Rydberg blockade on a trivalent cage of 4 quadrilaterals, 4 pentagons and 4 hexagons, at detuning Δ = 1

Among 20 atoms, the blockaded pairs are the path 1–2–…–20, 1–7, 1–20, 2–6, 3–14, 4–13, 5–10, 8–19, 9–18, 11–17, 12–16, 15–20. No such pair may be doubly excited. In units of half the Rabi frequency, H = −Σ σˣᵢ − Δk on the allowed configurations, where k counts excited atoms and Δ = 1. Bound the lowest energy E₀.

Bounds, including those on Hψ/ψ, ⟨k⟩ and the cliques' levels, are rounded outwards (lower ones down, upper ones up). Widths come from the printed bounds.

Keeping the blockade only inside the cliques {1,2}, {3,4}, {5,6}, {7,8}, {9,10}, {11,12}, {13,14}, {15,16}, {17,18}, {19,20} enlarges the space, which can only lower the energy. Each clique is then a superatom whose drive grows as √size, with lowest level −(1 + √(1 + 4×2))/2 = −2, so E₀ ≥ −10×2 = −20.

Off-diagonal elements are ≤ 0, so E₀ ≥ min Hψ/ψ for any ψ > 0 (Barta). The N(k) configurations with k excitations leave at most F(k) atoms free to be excited. Take ψ = 0.86ᵏ. Then Hψ/ψ (last column) is lowest for an excited set that leaves the most free:
k | N | such a set | its free atoms | F | −k/0.86 − k − 0.86F ≥
0 | 1 | {} | {1…20} | 20 | −17.2
1 | 20 | {1} | {3,4,5,6,8…19} | 16 | −15.93
2 | 160 | {1,6} | {3,4,8…19} | 14 | −16.37
3 | 660 | {1,3,6} | {8…13,15…19} | 11 | −15.95
4 | 1514 | {1,3,6,13} | {8,9,10,11,15…19} | 9 | −16.4
5 | 1952 | {1,3,6,13,15} | {8,9,10,11,17,18,19} | 7 | −16.84
6 | 1372 | {1,3,5,9,13,19} | {11,15,16,17} | 4 | −16.42
7 | 488 | {1,3,5,8,11,13,18} | {15,16} | 2 | −16.86
8 | 71 | {1,3,5,8,11,13,15,18} | {} | 0 | −17.31
So this ψ gives E₀ ≥ −17.31. From above, ψ = 0.95ᵏ weights the rows by N×0.9025ᵏ ≈ 1, 18.1, 130, 485, 1004, 1169, 741, 238, 31.2. The unrounded weights give ⟨k⟩ ≥ 4.703, so E₀ ≤ −(1 + 2/0.95)⟨k⟩ ≤ −14.60.

Now let ψ be any function of k. Barta gives E₀ ≥ −16.56 if every ratio r(k) = ψ(k+1)/ψ(k) has F(k)r(k) ≤ 16.56 − k − k/r(k−1). Rounding each down:
  r(0) = 16.56/20 → 0.828
  r(1) = (16.56 − 1 − 1/0.828)/16 → 0.897
  r(2) = (16.56 − 2 − 2/0.897)/14 → 0.88
  r(3) = (16.56 − 3 − 3/0.88)/11 → 0.922
  r(4) = (16.56 − 4 − 4/0.922)/9 → 0.913
  r(5) = (16.56 − 5 − 5/0.913)/7 → 0.869
  r(6) = (16.56 − 6 − 6/0.869)/4 → 0.913
  r(7) = (16.56 − 7 − 7/0.913)/2 → 0.946
and finally 16.56 − 8 − 8/0.946 ≈ 0.10 ≥ 0. This is a tridiagonal eigenproblem with squared off-diagonals (k+1)F(k) = 20, 32, 42, 44, 45, 42, 28, 16. Rayleigh's upper bound replaces F(k) by its mean (k+1)N(k+1)/N(k), giving 20, 2²×160/20 ≈ 32.0, 3²×660/160 ≈ 37.1, 4²×1514/660 ≈ 36.7, 5²×1952/1514 ≈ 32.2, 6²×1372/1952 ≈ 25.3, 7²×488/1372 ≈ 17.4, 8²×71/488 ≈ 9.31.

Barta's and Rayleigh's bounds, each optimized separately, with parameters counted after symmetry and widths relative to the 6.9119 that driving provably gains below −8:
  ψ(k), from the two tridiagonal eigenvalues (8 parameters): [−16.5542, −14.6519], 28%
  a factor per excited atom (3 parameters): [−17.2666, −14.6120], 38%
  × a function of k (10 parameters, 0.2 s): [−16.5542, −14.6574], 27%
  × a factor per free atom (13 parameters, 0.2 s): [−15.5156, −14.8719], 9.3%
  × second-neighbour pair factors (21 parameters, 0.2 s): [−15.3931, −14.8836], 7.4%
  eigenvector (all 6238 configurations): [−14.9120, −14.9119]

Elsewhere ψ(k) gives [−4.23, −4.15] at Δ = −4, [−12.01, −10.73] at Δ = 0, [−22.19, −20.19] at Δ = 2 and [−160.80, −160.46] at Δ = 20. For large Δ the ends approach −8Δ − 16/Δ and −8Δ − 9.31/Δ.